How low can the lattice energy of rigid-ion Si₂P₂O be, over all crystal structures?

Ions are modelled as classical hard spheres with central point charges: Si⁴⁺ of radius 0.35 Å, P³⁻ of radius 2.1 Å and O²⁻ of radius 1.4 Å. Two ions that don't overlap have the energy Z_i Z_j/r, with r in Å, so the unit is e²/(4πε₀ Å), about 14.4 eV. The radii only define a model, which needn't reproduce a real compound. Bound E₀, the infimum of the Ewald energy per formula unit over all periodic arrangements with the composition Si₂P₂O, at any density and with any cell.

Bounds are rounded outwards (lower ones down, upper ones up). Gaps come from the printed bounds.

Onsager spreads each charge over its ion's surface. By Newton's theorem no pair energy changes, and the total with the self-energies Z²/(2R) is a nonnegative field energy. So E₀ ≥ −(32/0.35 + 18/2.1 + 4/1.4)/2 ≈ −(91.4286 + 8.5714 + 2.8571)/2 ≥ −51.5. Shells of like sign may overlap, since that only lowers their repulsion. So the cations' shells can grow by δ if the anions' shrink by δ. The best δ solves 32/(0.35 + δ)² = 18/(2.1 − δ)² + 4/(1.4 − δ)², and δ = 0.83 gives E₀ ≥ −(32/1.18 + 18/1.27 + 4/0.57)/2 ≈ −(27.1186 + 14.1732 + 7.0175)/2 ≥ −24.16.

The contact distances are Si–Si 0.7, Si–P 2.45, Si–O 1.75, P–P 4.2, P–O 3.5, O–O 2.8, and the radius ratios are 0.17 and 0.25. Each structure type (or its antitype) below has its free parameters tuned within a range and is shrunk until ions touch. Only the nearest shells are listed.
type | P around Si | O around Si | touching, to 0.5% | volume (Å³) | E, at most
La₂O₂S (c/a = 2) | 3 at 2.75, 1 at 3.62 | 3 at 3.83, 3 at 6.07 | P–P | 181 | −14.99
The first is P-3m1 with a = 4.708 and c/a = 2, Si at (1/3, 2/3, 0.286), P at (1/3, 2/3, 0.67), O at (0, 0, 0).
The La₂O₂S type lies 9.17 above the better smearing bound. No shells overlap in it, so all of that is field energy.

More generally, replace each pair energy by a smooth h_ij(r) that is no larger beyond contact. If the matrix of Fourier transforms ĥ_ij(k) is positive semidefinite, the sum of h over all pairs and self-pairs is a sum of squares over k, so E₀ ≥ −[2h_SiSi(0) + 2h_PP(0) + h_OO(0)]/2. A semidefinite program takes h_ij as a Gaussian-smoothed pair energy plus a polynomial in r² times a Gaussian, and interval arithmetic verifies it. Its dual is the relaxed optimum, a set of neighbour shells (uncertified, and counted only above 0.02 neighbours) that no crystal need have. Gaps are relative to the best lattice energy found.
method | P touching Si | O touching Si | h_SiSi(0), h_PP(0), h_OO(0) | lower bound | gap | seconds (per Gaussian width)
ionic radii | – | – | 45.714, 4.286, 2.857 | −51.5 | 244% | –
shifted radii | – | – | 13.559, 7.087, 7.018 | −24.16 | 61% | –
degree 3 | 3.31 | 1.63 | 9.621, 7.000, 6.740 | −20.00 | 33% | 1.1
degree 7 | 2.83 | 1.39 | 9.405, 6.724, 6.282 | −19.27 | 29% | 2.1
degree 15 | 2.78 | 1.38 | 9.391, 6.689, 6.247 | −19.21 | 28% | 3.4
degree 23 | 2.78 | 1.38 | 9.389, 6.689, 6.246 | −19.21 | 28% | 6.4
So −19.21 ≤ E₀ ≤ −14.99.

nearest shells | relaxed optimum | La₂O₂S type
Si around Si | 6.71 at 4.00, 8.4 at 4.87 | 6 at 4.71, 3 at 4.86
P around Si | 2.78 at 2.45, 9.88 at 4.87 | 3 at 2.75, 1 at 3.62
O around Si | 1.38 at 1.75, 7.09 at 4.15 | 3 at 3.83, 3 at 6.07
P around P | 4.48 at 4.20, 16 at 6.14 | 3 at 4.20, 6 at 4.71
O around P | 6.04 at 3.50, 2.45 at 5.41 | 3 at 4.13, 3 at 6.26
O around O | 3.39 at 2.80, 11.5 at 4.67 | 6 at 4.71, 6 at 8.16
Without the hard cores between like charges, the bound falls to −21.81, and the optimum has P–P pairs at 3.42, P–O pairs at 2.39 and O–O pairs at 1.46.